A moment hierarchy for spins 5/2 on a pentagonal prism

All 10 sites have spin s = 5/2. H = Σ J Sᵢ·Sⱼ over 15 bonds:
J = 1 on 1–2, 1–5, 1–6, 2–3, 2–7, 3–4, 3–8, 4–5, 4–9, 5–10, 6–7, 6–10, 7–8, 8–9, 9–10
It has 6.0×10⁷ states and 20 site symmetries. Enclose its ground-state energy E₀.

Bounds, including those in the coupled state's steps, are rounded outwards (lower ones down, upper ones up), and μ is rounded up. Gaps and percentages come from the printed bounds.

Luttinger–Tisza. The matrix J has det(x − J) = (x − 1)(x − 3)(x² − x − 1)²(x² + 3x + 1)². Its lowest eigenvalue is about −2.6180 (2-fold), so J + μ ⪰ 0 for μ = 2.619. Then H + ½Σ μSᵢ² is a sum of squares, and E₀ ≥ −½Σ μ s(s+1) = −½(10×2.619×8.75) ≥ −114.582. With s² instead, unentangled states have ⟨H⟩ ≥ −81.844.

Or split H into solvable pieces and their symmetry images, and add up the minima. S(A) sums the spins on the sites A:
  0.5 S₁·S(2,5,6) ≥ −0.5×(5/2)×(15/2 + 1) = −10.625 [10 images]
Pairs in several pieces get their full J: 2×0.5 = 1 on 1–2, 1–6 (and pairs equivalent by symmetry). So E₀ ≥ −10×10.625 = −106.25. Luttinger–Tisza's optimum would make 0.5 S₁·S(2,5,6) ≈ −11.45, below its minimum.

From above, couple spins of sizes a and b to c (a ⊗ b → c), step by step. In a coupled state Sᵢ acts as gᵢS(A) (projection theorem), with g = 1 at first. Joining A to B adds the energy K times the product S(A)·S(B), where K = Σ J gᵢgⱼ over the bonds between them:
  Align S(1,10) to 5: g = 1/2.
  Align S(2,6) to 5: g = 1/2.
  Align S(3,7) to 5: g = 1/2.
  Align S(4,8) to 5: g = 1/2.
  S(1,10) with S₅, 5 ⊗ 5/2 → 5/2: product (8.75 − 30 − 8.75)/2 = −15, K = 2×1×(1/2) = 1, energy −15; g scales by (30 − 15)/8.75 = 12/7 and −5/7.
  S(1,5,10) with S(2,6), 5/2 ⊗ 5 → 5/2: product (8.75 − 8.75 − 30)/2 = −15, K = 3×1×(1/2)×(6/7) = 9/7, energy −135/7; g scales by (8.75 − 15)/8.75 = −5/7 and 12/7.
  S(1,2,5,6,10) with S(3,7), 5/2 ⊗ 5 → 5/2: product (8.75 − 8.75 − 30)/2 = −15, K = 3×1×(1/2)×(6/7) = 9/7, energy −135/7; g scales by (8.75 − 15)/8.75 = −5/7 and 12/7.
  S(1,2,3,5,6,7,10) with S₉, 5/2 ⊗ 5/2 → 5: product (30 − 8.75 − 8.75)/2 = 6.25, K = 1×(150/343) = 150/343, energy 1875/686; g scales by 1/2 and 1/2.
  S(1,2,3,5,6,7,9,10) with S(4,8), 5 ⊗ 5 → 0: product (0 − 30 − 30)/2 = −30, K = 3×1×(3/7)×(1/2) + 1×(−125/686)×(1/2) + 2×1×(1/2)×(1/2) = 1443/1372, energy < −31.552.
So E₀ ≤ −15 − 2×135/7 + 1875/686 − 31.552 < −82.390, with S = 0.

Matrix-product states of spin 0 keeping 10, 30, 100 and 300 multiplets (5 s) certify E₀ ≤ −91.956, −93.193, −93.233 and −93.233. From below, minimize ⟨H⟩ over moments that obey ⟨O†O⟩ ≥ 0 for O in a growing span of operators, and two commutator conditions that any ground state meets. Quadratics are Sᵢ·Sⱼ, Sᵢ×Sⱼ and the symmetric traceless tensors SᵢᵃSⱼᵇ (also with i = j). Gaps are relative to the best trial energy, −93.233:
  the identity and the 10 spins, which is Luttinger–Tisza with the best μ (5 moments, <0.1 s): E₀ ≥ −114.540, gap 23%
  + quadratics on the 15 bonds (39 moments, <0.1 s): E₀ ≥ −95.048, gap 1.9%
  + quadratics on 35 pairs within distance 2 (75 moments, <0.1 s): E₀ ≥ −94.666, gap 1.5%
  + quadratics on all 45 pairs (76 moments, 0.1 s): E₀ ≥ −94.430, gap 1.3%
  + ⟨[H, Sᵢ·Sⱼ×Sₖ]⟩ = 0 (76 moments, <0.1 s): E₀ ≥ −94.421, gap 1.3%
  + ⟨[O†, [H, O]]⟩ ≥ 0 (76 moments, 0.3 s): E₀ ≥ −93.915, gap 0.73%
  + Sᵢ(Sⱼ·Sₖ) and Sᵢ·Sⱼ×Sₖ on connected sites (375 moments, 0.7 s): E₀ ≥ −93.292, gap 0.063%
So −9.3292 ≤ E₀/10 ≤ −9.3233. Entanglement gains at least −81.844 + 93.233 = 11.389, and the enclosure's width, 0.059, is 0.52% of that.

The quadratics gain 20.11 in reaching −94.430. That bound falls to −95.924 (7% of the gain lost) without Sᵢ·Sⱼ, falls to −109.856 (77% of the gain lost) without Sᵢ×Sⱼ and falls to −94.539 (under 1% of the gain lost) without the tensors.

Uncertified mean ⟨Sᵢ·Sⱼ⟩ in the last relaxation (trial state in brackets):
  distance 1: −5.74 (−5.74) on 10 pairs like 1–2, −7.18 (−7.17) on 5 pairs like 1–6
  distance 2: 1.87 (1.86) on 10 pairs like 1–3, 4.97 (4.97) on 10 pairs like 1–7
  distance 3: −1.88 (−1.88) on 10 pairs like 1–8
The pieces' gap of 14% arises as the trial state's unrounded correlations give 0.5 S₁·S(2,5,6) ≈ −9.3 against −10.625.

With ⟨H⟩ at most the trial energy, quadratics and commutators certify that in any ground state ⟨Sᵢ·Sⱼ⟩, averaged over the 10 pairs like 1–2, is in [−5.88, −5.64], out of [−8.75, 6.25]. Likewise S(S+1) ≤ 2.6, so the total spin is at most 1.